A one-dimensional mixture of one Bose gas and three Fermi gases with contact repulsion

Spinless particles fill an infinite line, with ħ = 1, total density 1 and pair potentials λc δ(x − x′). We bound the ground-state energy per particle, E, at λ = 0.05, 0.2, 1 and 2.

Species | Density | Mass | c with A | c with B | c with C | c with D
A (boson) | 0.2 | 1 | 5 | 2 | 1 | 1
B (fermion) | 0.5 | 4 | 2 | – | 2 | 1
C (fermion) | 0.1 | 1 | 1 | 2 | – | 1
D (fermion) | 0.2 | 1 | 1 | 1 | 1 | –

Bounds on E and e(γ) are rounded outwards (lower ones down, upper ones up). Gaps come from the printed numbers.

A Lieb–Liniger gas of density n, inverse mass μ and coupling g has the energy density μn³e(γ)/2, with γ = g/(μn). Here e rises from γ at weak coupling to π²/3, and is enclosed from its integral equation, at the unrounded γ. The lowest state of any symmetry is bosonic, so this is a lower bound for any set of species that share μ and g. Split H into such pieces, where the μ's of those that hold a species add to at most its 1/mass, and the g's of those that hold a pair to at most its λc. The pieces' energies add to a lower bound. Like fermions never meet, so their coupling counts as ∞.

λ | Piece | n | μ | g | γ | e(γ) ≥ | Energy
0.05 | ABCD | 1 | 0.02 | 0.05 | 2.50 | 1.2117 | 0.01212
0.05 | AB | 0.7 | 0.011 | 0.05 | 6.49 | 1.9824 | 0.00374
0.05 | BC | 0.6 | 0.006 | 0.05 | 13.9 | 2.5264 | 0.00164
0.05 | A | 0.2 | 0.969 | 0.15 | 0.774 | 0.52321 | 0.00203
0.05 | B | 0.5 | 0.213 | ∞ | ∞ | 3.2898 | 0.04380
0.05 | C | 0.1 | 0.974 | ∞ | ∞ | 3.2898 | 0.00160
0.05 | D | 0.2 | 0.98 | ∞ | ∞ | 3.2898 | 0.01290
So E ≥ 0.0778.
0.2 | ABCD | 1 | 0.08 | 0.2 | 2.50 | 1.211 | 0.0484
0.2 | AB | 0.7 | 0.041 | 0.2 | 6.97 | 2.038 | 0.0143
0.2 | BC | 0.6 | 0.024 | 0.2 | 13.9 | 2.526 | 0.0065
0.2 | A | 0.2 | 0.879 | 0.6 | 3.41 | 1.454 | 0.0051
0.2 | B | 0.5 | 0.105 | ∞ | ∞ | 3.289 | 0.0216
0.2 | C | 0.1 | 0.896 | ∞ | ∞ | 3.289 | 0.0015
0.2 | D | 0.2 | 0.92 | ∞ | ∞ | 3.289 | 0.0121
So E ≥ 0.109.
1 | ABCD | 1 | 0.205 | 1 | 4.88 | 1.748 | 0.1792
1 | AB | 0.7 | 0.045 | 1 | 31.7 | 2.913 | 0.0225
1 | A | 0.2 | 0.75 | 3 | 20.0 | 2.724 | 0.0082
1 | C | 0.1 | 0.795 | ∞ | ∞ | 3.289 | 0.0013
1 | D | 0.2 | 0.795 | ∞ | ∞ | 3.289 | 0.0105
So E ≥ 0.221. Unused coupling: BC 1.
2 | ABCD | 1 | 0.25 | 2 | 8.00 | 2.146 | 0.2683
2 | A | 0.2 | 0.75 | 8 | 53.3 | 3.056 | 0.0092
2 | C | 0.1 | 0.75 | ∞ | ∞ | 3.289 | 0.0012
2 | D | 0.2 | 0.75 | ∞ | ∞ | 3.289 | 0.0099
So E ≥ 0.288. Unused coupling: AB 2, BC 2.

From above, a group of species shares one Lieb–Liniger wavefunction, with μ averaged over its particles and g over its pairs. Groups that overlap are independent, and add the mean field λc n n′ for each two of their species. Separate domains divide the line; n is then the density inside one, and its energy is weighted by its share.

λ | Group | Domain (share) | n | μ | g | γ | e(γ) ≤ | Energy
0.05 | A | 1 (1) | 0.2 | 1 | 0.25 | 1.25 | 0.7559 | 0.00302
0.05 | B | 1 (1) | 0.5 | 0.25 | ∞ | ∞ | 3.290 | 0.05141
0.05 | C | 1 (1) | 0.1 | 1 | ∞ | ∞ | 3.290 | 0.00165
0.05 | D | 1 (1) | 0.2 | 1 | ∞ | ∞ | 3.290 | 0.01316
Mean field adds 0.02400, so E ≤ 0.0933.
0.2 | A | 1 (1) | 0.2 | 1 | 1 | 5.00 | 1.769 | 0.0071
0.2 | B | 1 (1) | 0.5 | 0.25 | ∞ | ∞ | 3.290 | 0.0514
0.2 | C | 1 (1) | 0.1 | 1 | ∞ | ∞ | 3.290 | 0.0016
0.2 | D | 1 (1) | 0.2 | 1 | ∞ | ∞ | 3.290 | 0.0132
Mean field adds 0.0960, so E ≤ 0.170.
1 | A | 1 (0.33) | 20/33 | 1 | 5 | 8.25 | 2.170 | 0.0797
1 | C | 1 (0.33) | 10/33 | 1 | ∞ | ∞ | 3.290 | 0.0151
1 | B | 2 (0.67) | 50/67 | 0.25 | ∞ | ∞ | 3.290 | 0.1145
1 | D | 2 (0.67) | 20/67 | 1 | ∞ | ∞ | 3.290 | 0.0293
Mean field adds 0.2099, so E ≤ 0.449.
2 | A | 1 (0.52) | 5/13 | 1 | 10 | 26.0 | 2.840 | 0.0420
2 | C | 1 (0.52) | 5/26 | 1 | ∞ | ∞ | 3.290 | 0.0061
2 | D | 1 (0.52) | 5/13 | 1 | ∞ | ∞ | 3.290 | 0.0487
2 | B | 2 (0.48) | 25/24 | 0.25 | ∞ | ∞ | 3.290 | 0.2231
Mean field adds 0.3077, so E ≤ 0.628.

Method | λ = 0.05 | λ = 0.2 | λ = 1 | λ = 2
E ≥, pieces of one species (0.03 s per λ) | 0.0692 | 0.073 | 0.077 | 0.078
E ≥, pieces of up to two species (0.09 s) | 0.0748 | 0.099 | 0.164 | 0.190
E ≥, pieces of up to three species (0.2 s) | 0.0771 | 0.106 | 0.203 | 0.248
E ≥, pieces of up to four species (0.2 s) | 0.0778 | 0.109 | 0.221 | 0.288
E ≤, all independent | 0.0933 | 0.170 | 0.558 | 1.039
E ≤, one group | 1.0281 | 1.029 | 1.029 | 1.029
E ≤, all apart | 0.5054 | 0.613 | 0.775 | 0.826
E ≤, best grouping | 0.0933 | 0.170 | 0.449 | 0.628
best gap/upper bound | 17% | 36% | 51% | 54%